Bounds on ground-state correlations in the extended Hubbard model on a chain with four-rings and four sites per cell at n = 3/8

Spin-½ electrons move on an infinite one-dimensional lattice with sites A, B, C and D in each cell. Each cell's bonds, with the far end's cell offset in brackets, are of three types:
  α: A–B, A–D
  β: B–C, C–D
  γ: A–A(1)
Coordination numbers are 4 for A, and 2 for B, C and D.

  H = Σ_bonds [−t T_ij + V n_i n_j] + Σ_sites U d_i,

with T_ij = Σ_σ (c†_iσ c_jσ + h.c.), n_i = n_i↑ + n_i↓ and d_i = n_i↑ n_i↓. Here t = 1, V = 1 and U = 4. There are n = 3/8 electrons per site, or 3/2 per cell, and e is the ground-state energy per site. What can be proved about ⟨d(B0)⟩ and ⟨n(A0) n(A1)⟩ and about other local means, in any ground state averaged over the translations and point symmetries of H? Sites are named by position, so B1 is site B of cell 1.

Bounds and proved ranges are rounded outwards (lower ends down, upper ends up). Percentages and ratios come from the printed numbers.

Averaging also over spin rotations changes none of the means bounded here. The state's expectation values (moments) have the given density, and obey four more kinds of constraint. Minimizing and maximizing a mean over all symmetric moments that do so is a semidefinite program, whose dual certifies the range.

Positivity: ⟨O†O⟩ ≥ 0 for every O on one bond, and for all linear combinations of the following. Operators are taken from windows: those of radius 0 and 1, counted in bonds, around the sites A0 B0 C0 D0 A1 hold 5 and 9 sites. The largest supplies c_i; b_i. That of radius 0 supplies S_i; {n_i, n_i²}; c_i c_i; c†_i c_j; c_i c_j; ñ_i c_j; S_i c_j; c†_i c_j c_j; S_i S_j; c†_i c_j c_k. Here a pair i, j is a bond; a triple i, j, k is any three connected sites; ñ_i = n_i − 1; b_iσ = (2n_i,−σ − 1)c_iσ; S is the spin. Adjoints and all spin components are included. Positivity is also imposed for all O on the sites A0 B0 D0, B0 C0 D0, A0 B0 C0, A0 B0 A1 and A0 A1 A2. These involve 836 moments and give e ≥ −0.7070.

Energy: a ground state lies below every trial state. Uncorrelated sites, filled at random so as to minimize just the on-site terms, have energy 45/256. A Hartree–Fock state (local spins up to 0.16, a net spin of 0.06 per site) gives e ≤ −0.6220. Matrix-product states of bond dimension 16, 40 and 100 give e ≤ −0.6623, −0.6651 and −0.6658. So the moments' energy is held below −0.6658.

Stationarity: ⟨[H, O]⟩ = 0 for every number-conserving O. A search among O of low degree gave 28 independent equations with no new moments, raising the bound to −0.7049. Examples follow. We write X_ij = Σ_σ (c†_iσ c_jσ + h.c.) n_i,−σ.
O = Σ_σ c†_iσ c_jσ − h.c., with i = B0, j = A0, gives after merging equivalent terms
  −2⟨n(A0)⟩ + 2⟨n(B0)⟩ − 3⟨X(A0,B0)⟩ + 3⟨X(B0,A0)⟩ − ⟨T(A0,C0)⟩ + ⟨T(B0,D0)⟩ + 2⟨T(B0,A1)⟩ + ⟨n(C0) T(A0,B0)⟩ − ⟨n(B0) T(A0,D0)⟩ − 2⟨n(A1) T(A0,B0)⟩ = 0.
From the best trial state's unrounded means these terms are about −0.77986, 0.70028, −0.27408, 0.19344, −0.60579, 0.64382, 0.52314, 0.15273, −0.14598 and −0.40804, with sum −0.00034. Without stationarity, the moments found at the lowest and highest ⟨d(B0)⟩ make it −0.37 and 0.70.
O = Σ_σ c†_iσ c_jσ − h.c., with i = C0, j = B0, gives after merging equivalent terms
  −2⟨n(B0)⟩ + 2⟨n(C0)⟩ + ⟨T(A0,C0)⟩ − 3⟨X(B0,C0)⟩ + 3⟨X(C0,B0)⟩ − ⟨T(B0,D0)⟩ − ⟨n(A0) T(B0,C0)⟩ + ⟨n(B0) T(C0,D0)⟩ = 0.
From the best trial state's unrounded means these terms are about −0.70028, 0.81960, 0.60579, −0.16722, 0.16077, −0.64382, −0.20294 and 0.12825, with sum 0.00015. Without stationarity, the moments found at the lowest and highest ⟨d(B0)⟩ make it 0.31 and −0.37.

Stability: the state is a ground state of H − μN for some chemical potential μ, so ⟨O†[H − μN, O]⟩ ≥ 0. This is imposed for linear combinations of one-site operators from the window of radius 0. Since μ is unknown, they have to conserve N. For Hermitian O it is the sum rule ⟨[O, [H, O]]⟩ ≥ 0:
  O = d(B0) gives ⟨X(B0,A0)⟩ + ⟨X(B0,C0)⟩ ≥ 0;
  O = n(B0) gives ⟨T(A0,B0)⟩ + ⟨T(B0,C0)⟩ ≥ 0.

The table has the proved ranges as constraints are added, and then as some are weakened again.
constraints | ⟨d(B0)⟩ | ⟨n(A0) n(A1)⟩ | seconds
single bonds and energy | 0.0000 to 0.0948 | 0.000 to 0.771 | 0.1
positivity and energy | 0.0000 to 0.0352 | 0.000 to 0.262 | 8
+ stationarity | 0.0037 to 0.0185 | 0.015 to 0.203 | 9
+ stability | 0.0037 to 0.0185 | 0.015 to 0.203 | 9
all four, with the mean-field ceiling −0.6220 | 0.0014 to 0.0296 | 0.001 to 0.265 | 9
no energy ceiling | 0.0000 to 0.2654 | 0.000 to 1.806 | 7
no energy ceiling and no stability | 0.0000 to 0.3035 | 0.000 to 2.749 | 6
For ⟨d(B0)⟩, stationarity narrows the range by 58%. With no ceiling it is 18 times as wide, and there stability cuts 13% of the range. For ⟨n(A0) n(A1)⟩, stationarity narrows the range by 28%. With no ceiling it is 9.6 times as wide, and there stability cuts 34% of the range.

With all constraints, the proved ranges are these, beside uncertified values.
mean | bonds apart | proved range | best trial state | mean field
⟨n(C0)⟩ | 0 | 0.328 to 0.489 | 0.410 | 0.427
⟨n(A0)⟩ | 0 | 0.344 to 0.503 | 0.390 | 0.400
⟨n(B0)⟩ | 0 | 0.276 to 0.386 | 0.350 | 0.337
⟨d(B0)⟩ | 0 | 0.0037 to 0.0185 | 0.0084 | 0.0228
⟨d(A0)⟩ | 0 | 0.005 to 0.050 | 0.018 | 0.036
⟨d(C0)⟩ | 0 | 0.001 to 0.024 | 0.008 | 0.019
⟨T(A0,B0)⟩ | 1 | 0.469 to 0.745 | 0.641 | 0.647
⟨T(A0,A1)⟩ | 1 | 0.309 to 0.797 | 0.464 | 0.501
⟨T(B0,C0)⟩ | 1 | 0.596 to 0.754 | 0.719 | 0.738
⟨T(A0,C0)⟩ | 2 | 0.360 to 0.714 | 0.606 | 0.624
⟨S(A0)·S(B0)⟩ | 1 | −0.076 to −0.019 | −0.045 | −0.044
⟨S(A0)·S(A1)⟩ | 1 | −0.115 to 0.028 | −0.018 | −0.018
⟨S(B0)·S(C0)⟩ | 1 | −0.054 to −0.006 | −0.035 | −0.032
⟨n(A0) n(A1)⟩ | 1 | 0.015 to 0.203 | 0.103 | 0.121
⟨n(B0) n(C0)⟩ | 1 | 0.022 to 0.073 | 0.048 | 0.048
⟨n(A0) n(B0)⟩ | 1 | 0.055 to 0.115 | 0.076 | 0.082

The sign of the spin correlation is antiferromagnetic for ⟨S(A0)·S(B0)⟩ and ⟨S(B0)·S(C0)⟩, and left open for ⟨S(A0)·S(A1)⟩. The ranges exclude the mean-field value of ⟨d(B0)⟩. The energy itself is known to 4.6% of the 0.8416 gained over the uncorrelated sites: −0.7049 ≤ e ≤ −0.6658.